Gap at charge neutrality of a Dirac cone in a rectangular superlattice with plane group p2mm

In the infinite plane, H = σ·p + U + mσz with p = −i∇ and

U = −0.2 C₂
m = 0.3 + 0.2 C₁
C₁ = cos y
C₂ = cos x cos y

The coordinates are the phases of the reciprocal basis vectors b₁ and b₂, the second anticlockwise of the first, and energies are in units of ħ|b₁| times the cone's velocity. Reciprocal vectors G = (h, j) have integer entries, and |G|² = h² + 0.5j². Number the bands in order as …, −1, 1, …, continuing from the bare cones. Bound Δ = min E₁(k) − max E₋₁(k).

Bounds, including those on ‖W‖ and |k| below, are rounded outwards (lower ones down, upper ones up). Percentages and bounds on Δ come from the printed numbers.

Term-by-term estimates bound the two entries of W = U + mσz: −0.1 ≤ 0.3 + 0.2 C₁ − 0.2 C₂ ≤ 0.7 and −0.7 ≤ −0.3 − 0.2 C₁ − 0.2 C₂ ≤ 0.1. So ‖W‖ ≤ 0.7.

H has no lowest level, so a truncated matrix A gives no bound by itself. In the window |E| < 0.69, and for |k| ≤ 0.613, an omitted wave keeps a margin d = |G| − 0.613 − 0.7 − 0.69. If every d is positive, the omitted block of H − E has an inverse between ±1/d, even while W is being switched on. So by the Schur complement, with N states kept, bands −1 and 1 lie between levels N/2 and N/2 + 1 of A − R and the same levels of A + R, where R = Σ W|p⟩⟨p|W/d over the omitted states. A bound counts only if it falls inside the window. Where a coarse search puts the edges:

states | least d | E₋₁ at Γ, in A | certified | E₁ at Γ, in A | certified
22 | (√3 − 0.613) − 1.39 ≈ −0.27 | −0.2744 | no bound | 0.2744 | no bound
46 | (√5.5 − 0.613) − 1.39 ≈ 0.34 | −0.27424 | [−0.27429, −0.27420] | 0.27424 | [0.27420, 0.27429]

In A, E₋₁ is too low with 22 states, and E₁ is too high with 22 states. The lattice's symmetries, with the spin turned to match and time reversed for each reflection, leave 1/4 of the zone, a quadrilateral with corners Γ = (0, 0), Y = (0, 1/2), X = (1/2, 0) and S = (1/2, 1/2).

k | bare cones | E₋₁ | E₁
Γ | 0, 0 | [−0.275, −0.274] | [0.274, 0.275]
Y | −0.35, 0.35 | [−0.362, −0.361] | [0.361, 0.362]
X | −0.50, 0.50 | [−0.557, −0.556] | [0.556, 0.557]
S | −0.61, 0.61 | [−0.597, −0.593] | [0.593, 0.597]

A is affine in k. On a triangle, the top Ritz value of A + R in the centre's states up to band −1 is convex, and so greatest at a corner. Six triangles give E₋₁ ≤ −0.231:

corners | top Ritz value there
Γ, (0, 1/4), (1/4, 1/4) | −0.244, −0.296, −0.363
Γ, (1/4, 0), (1/4, 1/4) | −0.231, −0.357, −0.378
(0, 1/4), Y, (1/4, 1/4) | −0.300, −0.344, −0.359
(1/4, 0), X, (1/4, 1/4) | −0.363, −0.545, −0.378
(1/4, 1/4), Y, S | −0.388, −0.295, −0.565
(1/4, 1/4), X, S | −0.386, −0.528, −0.573

For E₁, add to A − R a large multiple of the projector on the centre's states up to band −1. By its rank, the least eigenvalue is still at most the level that bounds E₁. That is concave, and so least at a corner. Six triangles give E₁ ≥ 0.230:

corners | least eigenvalue there
Γ, (0, 1/4), (1/4, 1/4) | 0.244, 0.296, 0.363
Γ, (1/4, 0), (1/4, 1/4) | 0.230, 0.357, 0.378
(0, 1/4), Y, (1/4, 1/4) | 0.300, 0.343, 0.358
(1/4, 0), X, (1/4, 1/4) | 0.362, 0.544, 0.378
(1/4, 1/4), Y, S | 0.388, 0.294, 0.564
(1/4, 1/4), X, S | 0.386, 0.528, 0.573

Conversely, E₋₁ ≥ −0.27429 at Γ and E₁ ≤ 0.27429 there too, so Δ ≤ 0.54858. The slack is the distance to that, as a share of its size. Now bisect the worst cell repeatedly, each half keeping its parent's bound if that is better.

triangles | max E₋₁ ≤ | min E₁ ≥ | Δ ≥ | slack | time
6 + 6 | −0.231 | 0.230 | 0.461 | 16% | 82 ms
24 + 24 | −0.27408 | 0.27408 | 0.54816 | 0.077% | 0.4 s

So 0.54816 ≤ Δ ≤ 0.54858. Discarding the cells whose bounds rule them out puts the maximum within 0.02 of Γ and the minimum within 0.02 of Γ, up to symmetry.